Interstitial ordering on the simple cubic lattice, with V₁, V₂, W₁ and W₂

The infinite simple cubic lattice consists of the integer points (x, y, z), with metric R² = x² + y² + z². Each site has an occupation n = 0 or 1, and H = Σ V nᵢnⱼ + Σ W nᵢnⱼnₖ, counting each pair once, with couplings labelled by symmetry class. The particles model guest atoms in the large cages of a perovskite framework, ignoring any lower symmetry of the host. W₁ acts on every image of the right triangle (0,0,0), (1,0,0), (0,1,0) (12 per site). W₂ acts on every image of the straight row (0,0,0), (1,0,0), (2,0,0) (3 per site).

class | R² | example | pairs per site
1 | 1 | (0,0,0) to (1,0,0) | 3
2 | 2 | (0,0,0) to (1,1,0) | 6

Bound the least energy per site E₀ at each filling θ from 0 to 1/2, for (V₁, V₂, W₁, W₂) = (12, 7, −1, 2).

With spatial averages θ = ⟨n⟩, P = ⟨nᵢnⱼ⟩ and T = ⟨nᵢnⱼnₖ⟩, the energy per site is E = 3V₁P₁ + 6V₂P₂ + 12W₁T₁ + 3W₂T₂. An inequality that holds in every state of a small cluster can be averaged over all the cluster's symmetry images. That makes it a linear constraint on these moments in any configuration, periodic or not. Below, a, b, c, … are the values on a cluster's sites, in order, and brackets give the classes of their pairs. Coexisting domains of two structures attain the chord between their points (θ, E). Kanamori's method proves a chord to be E₀ by writing E minus the chord as a sum of nonnegative terms.

For (12, 7, −1, 2), E = 36P₁ + 42P₂ − 12T₁ + 6T₂. A search of periodic cells suggests these structures, with moments (θ, P₁, P₂, T₁, T₂):
I: the empty lattice; (0, 0, 0, 0, 0); E = 0
II: particles only at (0,0,0), with periods (1,1,1), (1,−1,1), (−1,1,1) (4-site cell); (1/4, 0, 0, 0, 0); E = 0
III: particles only where 2x + 3y − z ≡ 0, 2 mod 6 (6-site cell); (1/3, 1/18, 1/18, 0, 0); E = 13/3
IV: particles only where y + z ≡ 0 mod 2 (2-site cell); (1/2, 1/6, 1/6, 0, 1/6); E = 14

On the right triangle a (0,0,0), b (1,0,0), c (0,1,0) [bc in class 2; abc in T₁], L₁ = ⟨bc(1−a)⟩ = P₂ − T₁ ≥ 0.
Chord I–II is exact, as E = 12L₁ + 36P₁ + 30P₂ + 6T₂ ≥ 0.
On the regular tetrahedron a (0,0,0), b (1,1,0), c (1,0,1), d (0,1,1) [all pairs in class 2], the integer N = a+b+c+d has ⟨N⟩ = 4θ and ⟨N²⟩ = 4θ + 12P₂, so (N−1)(N−2) ≥ 0 gives L₂ = 1 − 4θ + 6P₂ ≥ 0.
On the tetrahedron a (0,0,0), b (1,0,0), c (0,1,0), d (0,0,1) [ab, ac, ad in class 1; bc, bd, cd in 2; abc, abd, acd in T₁], L₃ = ⟨bcd(1−a) + (1−a)(1−b)(1−c)(1−d)⟩ = 1 − 4θ + 3P₁ + 3P₂ − 3T₁ ≥ 0.
Chord II–III is exact, as E − (52θ − 13) = L₂ + 12L₃ + 24T₁ + 6T₂ ≥ 0.
On the square a (0,0,0), b (1,0,0), c (0,1,0), d (1,1,0) [ab, ac, bd, cd in 1; ad, bc in 2], N = a+b+c+d has ⟨N⟩ = 4θ and ⟨N²⟩ = 4θ + 8P₁ + 4P₂, so (N−1)(N−2) ≥ 0 gives L₄ = 1 − 4θ + 4P₁ + 2P₂ ≥ 0.
On the centred octahedron a (0,0,−1), b (0,−1,0), c (−1,0,0), d (0,0,0), e (1,0,0), f (0,1,0), g (0,0,1), add these lines, whose means follow the arrows:
  d → θ
  −(ad + bd + cd + de + df + dg) → −6P₁
  abd + acd + ade + adf + bcd + bde + bdg + cdf + cdg + def + deg + dfg → 12T₁
  adg + bdf + cde → 3T₂
Over 2⁷ states the least sum is 0, so L₅ = θ − 6P₁ + 12T₁ + 3T₂ ≥ 0.
Chord III–IV is exact, as E − (58θ − 15) = 12L₃ + 3L₄ + 2L₅ ≥ 0.

So at chemical potential μ the ground state has θ = 1/4 for 0 < μ < 52 and θ = 1/3 for 52 < μ < 58. A linear program at fixed θ also bounds E₀, starting from the range that the one-site moment leaves each term alone (Fréchet's inequalities). The table gives its bound at the θ of II, III and IV as larger clusters are admitted, and the worst gap there, relative to the 153/32 by which II beats a random arrangement with the same θ, which has E = 153/32.

θ | 1/4 | 1/3 | 1/2 | gap
each term alone (Fréchet) | −3 | −4 | −6 | 418%
plus L on ≤ 3 sites | 0 | 0 | 0 | 293%
plus L on ≤ 4 sites | 0 | 13/3 | 13 | 21%
plus L on ≤ 7 sites | 0 | 13/3 | 14 | 0

The searches whose results were kept took 0.2 s, with candidate clusters and inequalities already listed.